Rydberg blockade on a 24-site patch of the honeycomb lattice, at detuning Δ = 0

24 atoms sit on a triangular grid of spacing 1 (dots are empty):
 .   .   .   1   .   .
   .   .   .   2   3
 .   .   4   5   .   6
   7   8   .   9  10
11   .  12  13   .  14
  15  16   .  17  18
 .   .  19  20   .  21
   .   .   .  22  23
 .   .   .  24   .   .
A radius of 1.9 blockades 75 pairs. No such pair may be doubly excited. In units of half the Rabi frequency, H = −Σ σˣᵢ − Δk on the allowed configurations, where k counts excited atoms and Δ = 0. Bound the lowest energy E₀.

Bounds, including those on Hψ/ψ, ⟨k⟩ and the cliques' levels, are rounded outwards (lower ones down, upper ones up). Widths come from the printed bounds.

Keeping the blockade only inside the cliques {1,2,3,5}, {4}, {6,9,10,14}, {7,11,15}, {8,12,13,16}, {17,18,21}, {19}, {20,22,23,24} enlarges the space, which can only lower the energy. Each clique is then a superatom whose drive grows as √size, with lowest level −√4 = −2, −√3 > −1.733 and −√1 = −1, so E₀ ≥ −4×2 − 2×1.733 − 2×1 = −13.466.

Off-diagonal elements are ≤ 0, so E₀ ≥ min Hψ/ψ for any ψ > 0 (Barta). The N(k) configurations with k excitations leave at most F(k) atoms free to be excited. Take ψ = 0.58ᵏ. Then Hψ/ψ (last column) is lowest for an excited set that leaves the most free:
k | N | such a set | its free atoms | F | −k/0.58 − 0.58F ≥
0 | 1 | {} | {1…24} | 24 | −13.92
1 | 24 | {1} | {4,6…24} | 20 | −13.33
2 | 201 | {1,6} | {4,7,8,11,12,13,15…24} | 16 | −12.73
3 | 735 | {1,4,6} | {11,13,15…24} | 12 | −12.14
4 | 1200 | {1,4,6,11} | {13,17…24} | 9 | −12.12
5 | 829 | {1,4,11,19,24} | {6,10,13,14,18,21} | 6 | −12.11
6 | 215 | {1,4,6,11,13,19} | {21,23,24} | 3 | −12.09
7 | 18 | {1,4,6,11,13,19,21} | {24} | 1 | −12.65
8 | 1 | {1,4,6,11,13,19,21,24} | {} | 0 | −13.8
So this ψ gives E₀ ≥ −13.92. From above, ψ = 0.45ᵏ weights the rows by N×0.2025ᵏ, mostly k = 0 (4.44%), k = 1 (21.58%), k = 2 (36.60%), k = 3 (27.10%), k = 4 (8.96%) and k = 5 (1.25%). The unrounded weights give ⟨k⟩ ≥ 2.185, so E₀ ≤ −(2/0.45)⟨k⟩ ≤ −9.71.

Now let ψ be any function of k. Barta gives E₀ ≥ −12.31 if every ratio r(k) = ψ(k+1)/ψ(k) has F(k)r(k) ≤ 12.31 − k/r(k−1). Rounding each down:
  r(0) = 12.31/24 → 0.5129
  r(1) = (12.31 − 1/0.5129)/20 → 0.518
  r(2) = (12.31 − 2/0.518)/16 → 0.528
  r(3) = (12.31 − 3/0.528)/12 → 0.5523
  r(4) = (12.31 − 4/0.5523)/9 → 0.563
  r(5) = (12.31 − 5/0.563)/6 → 0.5715
  r(6) = (12.31 − 6/0.5715)/3 → 0.6037
  r(7) = (12.31 − 7/0.6037)/1 → 0.7148
and finally 12.31 − 8/0.7148 ≈ 1.1 ≥ 0. This is a tridiagonal eigenproblem with squared off-diagonals (k+1)F(k) = 24, 40, 48, 48, 45, 36, 21, 8. Rayleigh's upper bound replaces F(k) by its mean (k+1)N(k+1)/N(k), giving 24, 2²×201/24 ≈ 33.5, 3²×735/201 ≈ 32.9, 4²×1200/735 ≈ 26.1, 5²×829/1200 ≈ 17.3, 6²×215/829 ≈ 9.34, 7²×18/215 ≈ 4.10, 8²×1/18 ≈ 3.56.

Or each excited atom brings its own factor:
atoms | neighbours | factor | true occupation ≈
1, 24 | 1: {2,3,5} | 0.56 | 0.27
11 | 11: {7,8,15,16} | 0.74 | 0.18
3, 23 | 3: {1,2,5,6,10} | 0.55 | 0.08
6, 21 | 6: {2,3,9,10,14} | 0.68 | 0.16
7, 15 | 7: {4,8,11,12,15} | 0.47 | 0.10
2, 22 | 2: {1,3,4,5,6,9} | 0.49 | 0.05
4, 19 | 4: {2,5,7,8,9,12} | 0.66 | 0.17
14 | 14: {6,9,10,17,18,21} | 0.34 | 0.09
8, 16 | 8: {4,5,7,11,12,13,16} | 0.47 | 0.06
10, 18 | 10: {3,5,6,9,13,14,18} | 0.49 | 0.08
5, 20 | 5: {1,2,3,4,8,9,10,13} | 0.38 | 0.04
9, 17 | 9: {2,4,5,6,10,12,13,14,17} | 0.43 | 0.05
12 | 12: {4,7,8,9,13,15,16,17,19} | 0.35 | 0.04
13 | 13: {5,8,9,10,12,16,17,18,20} | 0.66 | 0.11
Of the 3224 configurations, none is worse than the first of these three:
  {3,8,9,15,20,21} excited, none free: −1/0.55 − 2/0.47 − 1/0.43 − 1/0.38 − 1/0.68 ≥ −12.502
  {3,8,9,15,18,22} excited, none free: −1/0.55 − 2/0.47 − 1/0.43 − 2/0.49 ≥ −12.481
  {3,4,11,13,14,19,23} excited, none free: −2/0.55 − 3/0.66 − 1/0.74 − 1/0.34 ≥ −12.475
So E₀ ≥ −12.502, against −13.92 with one factor.

Barta's and Rayleigh's bounds, each optimized separately, with parameters counted after symmetry and widths relative to the 9.9978 that driving provably gains:
  ψ(k), from the two tridiagonal eigenvalues (8 parameters): [−12.3090, −9.7487], 26%
  a factor per excited atom (14 parameters): [−12.4478, −9.9404], 25%
  × a function of k (21 parameters): [−11.2758, −9.9565], 13%
  × a factor per free atom (34 parameters, 0.3 s): [−10.2688, −9.9940], 2.7%
  × pair factors at distance 2 in the blockade graph (84 parameters, 3 s): [−10.1236, −9.9962], 1.3%
  eigenvector (all 3224 configurations): [−9.9979, −9.9978]

Eigenvectors also give E₀ ≥ −9.3978 at Δ = −0.25 and −10.6686 at 0.25. By concavity in Δ, the ground state's ⟨k⟩ lies between 4(9.9978 − 9.3978) = 2.4 and 4(10.6686 − 9.9978) = 2.6832.